Bounds from concavity in the ionic t–V model on the orthogonal-dimer chain at n = 1/2

Spinless fermions move on an infinite one-dimensional lattice with sites A, B, C and D in each cell. Each cell's bonds, with the far end's cell offset in brackets, are of three types:
  α (sides): A–B, A–C, B–D, C–D, with t = 1
  β (dimers): B–C, with t = 2
  γ (dimers): D–A(1), with t = 2
Each site has three bonds.

  H = Σ_bonds [−t T_ij + V q_i q_j] + Σ_sites ε q_i,

with T_ij = c†_i c_j + h.c. and q_i = n_i − ½. Here V = 0.5; ε = 0.5 on A and D; ε = −0.5 on B and C. There are n = 1/2 fermions per site, or 2 per cell, and e is the ground-state energy per site. Let x = 0.5 be the size of ε. What do energy bounds at other values of x prove about w = ⟨∂H/∂x⟩ per site, in any ground state at x = 0.5?

Bounds on e and w are rounded outwards (lower ones down, upper ones up). Gaps come from the printed numbers.

Here w = 0.5⟨q_i on A and D⟩ − 0.5⟨q_i on B and C⟩, averaged over equivalent terms. The ground state at x = 0.5 is a trial state at any other x, so e(x) ≤ e(0.5) + (x − 0.5)w. A lower bound at a larger x therefore limits w from below, and one at a smaller x from above.

Lower bounds come from Anderson's argument. In a symmetry-averaged state equivalent terms have equal means, so one cell of H − μ Σ q_i has the same mean as any cluster operator h with the same total coefficient for each type of term. That mean is at least the lowest level of h over all particle numbers. The equivalent sites are A ~ D and B ~ C. The coefficients are optimized on the sites D0 A1 B1 C1 D1 A2, and then on A0 B0 C0 D0 A1 B1 C1 D1 A2 B2 C2 D2 A3, in 3 s a point. Sites are named by position, so B1 is site B of cell 1. Upper bounds are from matrix-product states of bond dimension up to 42. The gap between the two is given relative to the energy that the upper bound gains over uncorrelated sites, filled at random so as to minimize just the on-site terms.

At x = 0.5, with sites numbered from 1 as listed, the coefficients on six sites, at μ = 1.68, round to
  h = −4(T_23 + T_24 + T_35 + T_45)/4 − 2 T_34 − 2(T_12 + T_56)/2 + 2(q_2 q_3 + q_2 q_4 + q_3 q_5 + q_4 q_5)/4 + 0.5 q_3 q_4 + 0.5(q_1 q_2 + q_5 q_6)/2 − 0.8(q_1 + q_6)/2 − 1.56(q_2 + q_5)/2 − 4.36(q_3 + q_4)/2.
With 0, 1, 2, … fermions the lowest levels are about 4.11, −1.76, −3.54, −4.679, −4.682, −3.93, −2.61. The proved minimum gives e ≥ −4.6819/4 ≥ −1.1705. A separate certificate, not shown, has less rounded coefficients, and its own minimum over all particle numbers gives −1.1698.

At x = 1, the coefficients on six sites, at μ = 1.18, round to
  h = −4(T_23 + T_24 + T_35 + T_45)/4 − 2 T_34 − 2(T_12 + T_56)/2 + 2(q_2 q_3 + q_2 q_4 + q_3 q_5 + q_4 q_5)/4 + 0.5 q_3 q_4 + 0.5(q_1 q_2 + q_5 q_6)/2 + 0.17(q_1 + q_6)/2 − 0.53(q_2 + q_5)/2 − 4.36(q_3 + q_4)/2.
The levels are about 3.11, −2.67, −3.94, −4.640, −4.641, −3.38, −1.61. The proved minimum gives e ≥ −4.6413/4 ≥ −1.1604. A separate certificate with less rounded coefficients gives −1.1601.

The table's other lower bounds, including all those on 13 sites, come from separate certificates that are not shown. Unless stated otherwise, what follows uses the better lower bound in each row.
x | lower bound, 6 sites | lower bound, 13 sites | upper bound | uncorrelated sites | gap
0 | −1.1814 | −1.1719 | – | – | –
0.125 | −1.1783 | −1.1666 | – | – | –
0.25 | −1.1754 | −1.1619 | −1.1614 | −0.1875 | 0.051%
0.375 | −1.1725 | −1.1575 | – | – | –
0.5 | −1.1698 | −1.1535 | −1.1532 | −0.3125 | 0.036%
0.75 | −1.1647 | −1.1465 | – | – | –
1 | −1.1601 | −1.1406 | −1.1400 | −0.5625 | 0.10%
1.5 | −1.1518 | −1.1316 | – | – | –
2 | −1.2315 | −1.2263 | – | – | –

The chords from x = 0.5 are:
  to 0: w ≤ (−1.1532 + 1.1719)/0.5 ≤ 0.038
  to 0.125: w ≤ (−1.1532 + 1.1666)/0.375 ≤ 0.036
  to 0.25: w ≤ (−1.1532 + 1.1619)/0.25 ≤ 0.035
  to 0.375: w ≤ (−1.1532 + 1.1575)/0.125 ≤ 0.035
  to 0.75: w ≥ (−1.1465 + 1.1532)/0.25 ≥ 0.026
  to 1: w ≥ (−1.1406 + 1.1532)/0.5 ≥ 0.025
  to 1.5: w ≥ (−1.1316 + 1.1532) ≥ 0.021
  to 2: w ≥ (−1.2263 + 1.1532)/1.5 ≥ −0.049
So 0.026 ≤ w ≤ 0.035, from x = 0.75 and 0.375. The trial state has 0.030 (uncertified). With six sites the range is 0.001 to 0.057.

At x = 0.25 the best chords go to 0.5 and 0.125: w ≥ (−1.1535 + 1.1614)/0.25 ≥ 0.031 and w ≤ (−1.1614 + 1.1666)/0.125 ≤ 0.042, against 0.036 in the trial state.
At x = 1 the best chords go to 1.5 and 0.75: w ≥ (−1.1316 + 1.1400)/0.5 ≥ 0.016 and w ≤ (−1.1400 + 1.1465)/0.25 ≤ 0.026, against 0.023 in the trial state.
Thus w falls by at least 0.005 from x = 0.25 to 1. Concavity also fills in the table: e(0.625) is at least the average of −1.1535 and −1.1465, so at least −1.1500, and at most −1.1532 + 0.125 × (0.035) ≤ −1.1488.